Local energies of the XYZ chain

Each site n ∈ ℤ has a spin ½, with Pauli matrices Xₙ, Yₙ, Zₙ, and

H = Σₙ [ZₙZₙ₊₁ + 0.5 YₙYₙ₊₁ − 0.75 XₙXₙ₊₁].

Bound the ground-state energy per site, e, by Barta's inequality with Jastrow functions.

Bounds are rounded outwards (lower ones down, upper ones and ⟨H⟩ up), but a fraction's decimal after ≈ is rounded to the nearest. Gaps come from the printed bounds.

No off-diagonal element in the z basis is positive. The ground state is then nonnegative, so for any ψ > 0, e is an average of the local energy Hψ/ψ per site over configurations, and at least its minimum.

For ψ = 1 the local energy is −0.25 on the repeated pattern ↑, −1.25 on ↑↓, −11/12 on ↑↑↓ and −0.75 on ↑↑↑↓, and a search of all patterns finds nothing lower than −1.25.

For ψ = Πₙ u^((1/2) ZₙZₙ₊₁), lowering Zₙ and lowering Zₙ₊₁ multiplies ψ by u^(−Zₙ₋₁ − Zₙ₊₂); lowering Zₙ and raising Zₙ₊₁, by u^(−Zₙ₋₁ + Zₙ₊₂) (with the values before the move).

pattern | local energy | at u = 7/9
↑ | 1 − 1.25u⁻² | −1.0663
↑↓ | −1 − 0.25u² | −1.1512
↑↑↓ | −0.5 − (5/12)u² | −0.7521
↑↑↑↓ | −0.75 | −0.7500

Each piece of the local energy depends on at most four consecutive spins, so a configuration is a path through overlapping words, and the lowest is a cycle. The table shows a few, including the lowest from a search of them all, the pattern ↑↓, so e ≥ −373/324 ≈ −1.1512.

For ψ = Πₙ u^((1/2) ZₙZₙ₊₁) v^((1/2) ZₙZₙ₊₂), lowering Zₙ and lowering Zₙ₊₁ multiplies ψ by u^(−Zₙ₋₁ − Zₙ₊₂) v^(−Zₙ₋₂ − Zₙ₋₁ − Zₙ₊₂ − Zₙ₊₃); lowering Zₙ and raising Zₙ₊₁, by u^(−Zₙ₋₁ + Zₙ₊₂) v^(−Zₙ₋₂ + Zₙ₋₁ − Zₙ₊₂ + Zₙ₊₃).

pattern | local energy | at u = 2/3, v = 7/6
↑ | 1 − 1.25u⁻²v⁻⁴ | −0.5181
↑↓ | −1 − 0.25u²v⁻⁴ | −1.0600
↑↑↓ | −1/3 − (1/6)v² − (5/12)u² | −0.7454
↑↑↑↓ | −0.75 | −0.7500
↑↑↓↓ | −0.125u⁻²v⁴ − 0.625u²v⁴ | −1.0357
↑↑↑↑↓↓↓↓ | −0.125 − 0.375u⁻² | −0.9688

With words of six spins, the search finds no cycle below the pattern ↑↓, so e ≥ −2545/2401 ≈ −1.0600.

For ψ = Πₙ u^((1/2) ZₙZₙ₊₁) v^((1/2) ZₙZₙ₊₂) w^((1/2) ZₙZₙ₊₃), lowering Zₙ and lowering Zₙ₊₁ multiplies ψ by u^(−Zₙ₋₁ − Zₙ₊₂) v^(−Zₙ₋₂ − Zₙ₋₁ − Zₙ₊₂ − Zₙ₊₃) w^(−Zₙ₋₃ − Zₙ₋₂ − Zₙ₊₃ − Zₙ₊₄); lowering Zₙ and raising Zₙ₊₁, by u^(−Zₙ₋₁ + Zₙ₊₂) v^(−Zₙ₋₂ + Zₙ₋₁ − Zₙ₊₂ + Zₙ₊₃) w^(−Zₙ₋₃ + Zₙ₋₂ − Zₙ₊₃ + Zₙ₊₄).

pattern | local energy | at u = 2/3, v = 7/6, w = 13/14
↑ | 1 − 1.25u⁻²v⁻⁴w⁻⁴ | −1.0419
↑↓ | −1 − 0.25u²v⁻⁴w⁴ | −1.0446
↑↑↓ | −1/3 − (1/6)v²w⁻⁴ − (5/12)u²w⁻⁴ | −0.8875
↑↑↑↓ | −0.625w⁻² − 0.125w² | −0.8326
↑↑↓↓ | −0.125u⁻²v⁴ − 0.625u²v⁴ | −1.0357

With words of eight spins, the search finds no cycle below the pattern ↑↓, so e ≥ −1.0446.

A matrix-product state of bond dimension 16 gives e ≤ −1.0199. Each row below optimizes one factor for every product of z components of its type and of even degree. The factors printed above were simplified, so a row of the same type can do better. A gap is the distance to −1.0199 as a fraction of |e| ≈ 1.0199.

products | factors | e ≥ | gap | some lowest patterns | ⟨H⟩ in ψ | time
pairs, distance ≤ 1 | 1 | −1.146 | 12% | ↑, ↑↓ | −0.838 | 0.01 s
pairs, distance ≤ 2 | 2 | −1.054 | 3.3% | ↑↓, ↑↑↓↓, ↑↑↑↑↓↓↓↓ | −0.908 | 0.01 s
pairs, distance ≤ 3 | 3 | −1.044 | 2.4% | ↑, ↑↓, ↑↑↓↓ | −0.917 | 0.01 s
pairs, distance ≤ 4 | 4 | −1.0295 | 0.94% | ↑↓, ↑↑↓↑↓↓, ↑↑↑↑↓↓↓↓ | −0.94299 | 0.02 s
pairs, distance ≤ 5 | 5 | −1.0275 | 0.75% | ↑, ↑↓, ↑↑↑↑↓↓ | −0.947 | 0.03 s
pairs, distance ≤ 6 | 6 | −1.0264 | 0.64% | ↑, ↑↓, ↑↑↑↑↓↓↓↓ | not computed | 0.1 s
degree ≤ 4, distance ≤ 5 | 15 | −1.0231 | 0.31% | ↑↓, ↑↑↓↓, ↑↑↑↓↓↓ | −0.976 | 0.2 s
degree ≤ 4, distance ≤ 6 | 26 | −1.0218 | 0.19% | ↑↓, ↑↑↓↓, ↑↑↓↓↑↓ | not computed | 0.7 s

So local energies and that state give −1.0218 ≤ e ≤ −1.0199. The lower bound comes from the optimized factors of the row “degree ≤ 4, distance ≤ 6”, by a separate certificate that is not printed. For comparison, locally translation-invariant density matrices on seven spins give e ≥ −1.0212 (0.4 s), a gap of 0.0013, which is 1.5 times narrower than the 0.0019 of local energies. Altogether, with those density matrices, −1.0212 ≤ e ≤ −1.0199.